Rydberg blockade on a 10-site fragment of the simple cubic lattice, at detuning Δ = −1

Among 10 atoms, the blockaded pairs are 1–3, 1–6, 2–5, 2–8, 3–4, 3–9, 4–5, 5–10, 6–7, 6–9, 7–8, 8–10. No such pair may be doubly excited. In units of half the Rabi frequency, H = −Σ σˣᵢ − Δk on the allowed configurations, where k counts excited atoms and Δ = −1. Bound the lowest energy E₀.

Bounds, including those on Hψ/ψ, ⟨k⟩ and the cliques' levels, are rounded outwards (lower ones down, upper ones up). Widths come from the printed bounds.

Keeping the blockade only inside the cliques {1,3}, {2,8}, {4}, {5,10}, {6,9}, {7} enlarges the space, which can only lower the energy. Each clique is then a superatom whose drive grows as √size, with lowest level −(−1 + √(1 + 4×2))/2 = −1 and −(−1 + √(1 + 4×1))/2 > −0.619, so E₀ ≥ −4×1 − 2×0.619 = −5.238.

Off-diagonal elements are ≤ 0, so E₀ ≥ min Hψ/ψ for any ψ > 0 (Barta). The N(k) configurations with k excitations leave at most F(k) atoms free to be excited. Take ψ = 0.53ᵏ. Then Hψ/ψ (last column) is lowest for an excited set that leaves the most free:
k | N | such a set | its free atoms | F | −k/0.53 + k − 0.53F ≥
0 | 1 | {} | {1…10} | 10 | −5.3
1 | 10 | {1} | {2,4,5,7,8,9,10} | 7 | −4.6
2 | 33 | {1,9} | {2,4,5,7,8,10} | 6 | −4.96
3 | 42 | {1,4,9} | {2,7,8,10} | 4 | −4.79
4 | 22 | {1,2,4,7} | {9,10} | 2 | −4.61
5 | 6 | {1,2,4,7,9} | {10} | 1 | −4.97
6 | 1 | {1,2,4,7,9,10} | {} | 0 | −5.33
So this ψ gives E₀ ≥ −5.33. From above, ψ = 0.45ᵏ weights the rows by N×0.2025ᵏ, mostly k = 0 (21.0%), k = 1 (42.5%), k = 2 (28.4%) and k = 3 (7.3%). The unrounded weights give ⟨k⟩ ≥ 1.2455, so E₀ ≤ −(−1 + 2/0.45)⟨k⟩ ≤ −4.29.

Now let ψ be any function of k. Barta gives E₀ ≥ −4.84 if every ratio r(k) = ψ(k+1)/ψ(k) has F(k)r(k) ≤ 4.84 + k − k/r(k−1). Rounding each down:
  r(0) = 4.84/10 → 0.484
  r(1) = (4.84 + 1 − 1/0.484)/7 → 0.539
  r(2) = (4.84 + 2 − 2/0.539)/6 → 0.521
  r(3) = (4.84 + 3 − 3/0.521)/4 → 0.52
  r(4) = (4.84 + 4 − 4/0.52)/2 → 0.573
  r(5) = (4.84 + 5 − 5/0.573)/1 → 1.113
and finally 4.84 + 6 − 6/1.113 ≈ 5.4 ≥ 0. This is a tridiagonal eigenproblem with squared off-diagonals (k+1)F(k) = 10, 14, 18, 16, 10, 6. Rayleigh's upper bound replaces F(k) by its mean (k+1)N(k+1)/N(k), giving 10, 2²×33/10 ≈ 13.2, 3²×42/33 ≈ 11.5, 4²×22/42 ≈ 8.38, 5²×6/22 ≈ 6.82, 6²×1/6 ≈ 6.00.

Or each excited atom brings its own factor:
atoms | neighbours | factor | true occupation ≈
1, 2, 9, 10 | 1: {3,6} | 0.54 | 0.18
4, 7 | 4: {3,5} | 0.54 | 0.18
3, 5, 6, 8 | 3: {1,4,9} | 0.44 | 0.07
Of the 115 configurations, none is worse than the first of these three:
  {1,2,4,7,9,10} excited, none free: 6 − 6/0.54 ≥ −5.112
  {3,5,6,8} excited, none free: 4 − 4/0.44 ≥ −5.091
  none excited, all free: −6×0.54 − 4×0.44 ≥ −5.000
So E₀ ≥ −5.112, against −5.33 with one factor.

Barta's and Rayleigh's bounds, each optimized separately, with parameters counted after symmetry and widths relative to the 4.351 that driving provably gains:
  ψ(k), from the two tridiagonal eigenvalues (6 parameters): [−4.8350, −4.2971], 12%
  a factor per excited atom (3 parameters): [−5.0339, −4.3412], 16%
  × a function of k (8 parameters): [−4.6355, −4.3449], 6.7%
  × a factor per free atom (11 parameters): [−4.3816, −4.3507], 0.71%
  × second-neighbour pair factors (13 parameters): [−4.3657, −4.3508], 0.34%
  eigenvector (all 115 configurations): [−4.3511, −4.3510]

Elsewhere ψ(k) gives [−2.18, −2.12] at Δ = −4, [−7.00, −5.92] at Δ = 0, [−14.64, −14.15] at Δ = 2 and [−120.30, −120.29] at Δ = 20. For large Δ the ends approach −6Δ − 6/Δ and −6Δ − 6.00/Δ.